Temple and Lehmann bounds for a sum of two powers in the s wave

In the continuum in three dimensions, H = −∇² + V(r) (ħ = 1, mass ½), with V(r) = r − 15/r. Bound the lowest level E with ℓ = 0, using N-term polynomials in r times r e^(−8r) or in r² times r e^(−15r²) as reduced radial functions. Errors are relative to the kinetic energy.

Bounds are rounded outwards (lower ones down, upper ones up), and Temple's parameter ρ is rounded down. Errors and the gap come from the printed numbers; errors marked "under" are worst cases, rounded up.

Temple's bound, E ≥ ⟨H⟩ − σ²/(ρ − ⟨H⟩) with σ² = ⟨H²⟩ − ⟨H⟩², follows from (H − E)(H − ρ) ≥ 0. It needs a ρ above ⟨H⟩ and no higher than the rest of this sector's spectrum. Interval arithmetic shows V ≥ 1.095 − 15.3/r. That Coulomb potential, a constant plus −b/r with b = 15.3, adds −b²/(2n + 2)² to that constant for n nodes. It therefore has its second level at 1.095 − (15.3/4)² ≈ −13.54, so take ρ = −14. For reference, node counting gives −56.0502358 < E < −56.0502357, with a kinetic energy near 56.4. The tables give the N-term Ritz upper bound, that state's variance and Temple bound, and Lehmann's lower bound. Brackets give errors from the middle of the node count's interval.

For u = r e^(−8r), Hu/u = 1/r − 64 + r. ⟨1/r⟩ = 8 and ⟨r⟩ = 3/16 = 0.1875, so ⟨H⟩ ≈ −55.8125. The square is 1/r² − 128/r + 4098 − 128r + r², so ⟨H²⟩ ≈ 128.00 − 1024.00 + 4098.00 − 24.00 + 0.05 ≈ 3178.05 and σ² ≈ 63.01. Temple subtracts 63.01/41.81 ≈ 1.507.
With u normalized and ru added, the matrices of 1, H and H² are S ≈ [[1, 0.1875], [0.1875, 0.046875]], H ≈ [[−55.8125, −10.9531], [−10.9531, −1.79785]] and G ≈ [[3178.05, 515.39], [515.39, 295.974]]. From the unrounded entries, Ritz's equation is λ² + 26.1666667λ − 1674.95313 ≈ 0. Lehmann's bound, the best Temple bound in the span, is the root below ρ of det(G − ρH − λ(H − ρS)), here λ² − 371.279861λ − 23952.1399 ≈ 0.
N | Ritz | its σ² | its Temple bound | Lehmann
1 | −55.81 (0.43%) | 63.0 | −57.4 (2.4%) | −57.4 (2.4%)
2 | −56.04991 (0.00058%) | 0.168 | −56.0540 (0.0067%) | −56.05063 (0.00070%)
3 | −56.05023576 (under 2×10⁻⁷%) | 0.0000224 | −56.05023630 (9.8×10⁻⁷%) | −56.05023582 (under 3×10⁻⁷%)
At N = 3, the Ritz state's innermost 1% of probability carries 82% of σ², and its outermost 1% carries 2%.

For u = r e^(−15r²), Hu/u = −15/r + 90 + r − 900r². ⟨1/r⟩ = 2√30/√π ≈ 6.18039, ⟨r⟩ = √30/(15√π) ≈ 0.206013 and ⟨r²⟩ = 1/20 = 0.05, so ⟨H⟩ ≈ −47.4998. The square is 225/r² − 2700/r + 8070 + 27180r − 161999r² − 1800r³ + 810000r⁴, so ⟨H²⟩ ≈ 13500.0 − 16687.0 + 8070.0 + 5599.4 − 8100.0 − 24.7 + 3375.0 ≈ 5732.7 and σ² ≈ 3476. Temple subtracts 3476/33.50 ≈ 103.8.
Adding r²u gives S ≈ [[1, 0.05], [0.05, 0.00416667]], H ≈ [[−47.4998, −2.32646], [−2.32646, −0.0671395]] and G ≈ [[5732.71, 167.666], [167.666, 12.9096]]. From the unrounded entries, Ritz's equation is λ² + 19.4456λ − 1333.98 ≈ 0. Lehmann's is λ² − 2.61783λ − 18043.1 ≈ 0.
N | Ritz | its σ² | its Temple bound | Lehmann
1 | −47.49 (15%) | 3476 | −151.3 (169%) | −151.3 (169%)
2 | −47.5 (15%) | 3566 | −154.0 (174%) | −133.1 (137%)
3 | −52.03 (7.1%) | 3467 | −143.2 (155%) | −106.3 (89%)
4 | −52.3 (6.6%) | 3646 | −147.5 (162%) | −100.9 (80%)
6 | −53.7 (4.2%) | 3680 | −146.4 (160%) | −87.9 (56%)
8 | −54.4 (2.9%) | 3650 | −144.8 (157%) | −80.0 (42%)
At N = 8 (80 ms), the Ritz state's innermost 1% of probability carries 81% of σ², and its outermost 1% carries 1%.

With ρ = −14, the tables give at best −56.05023582 ≤ E ≤ −56.05023576, a gap of 1.1×10⁻⁷%.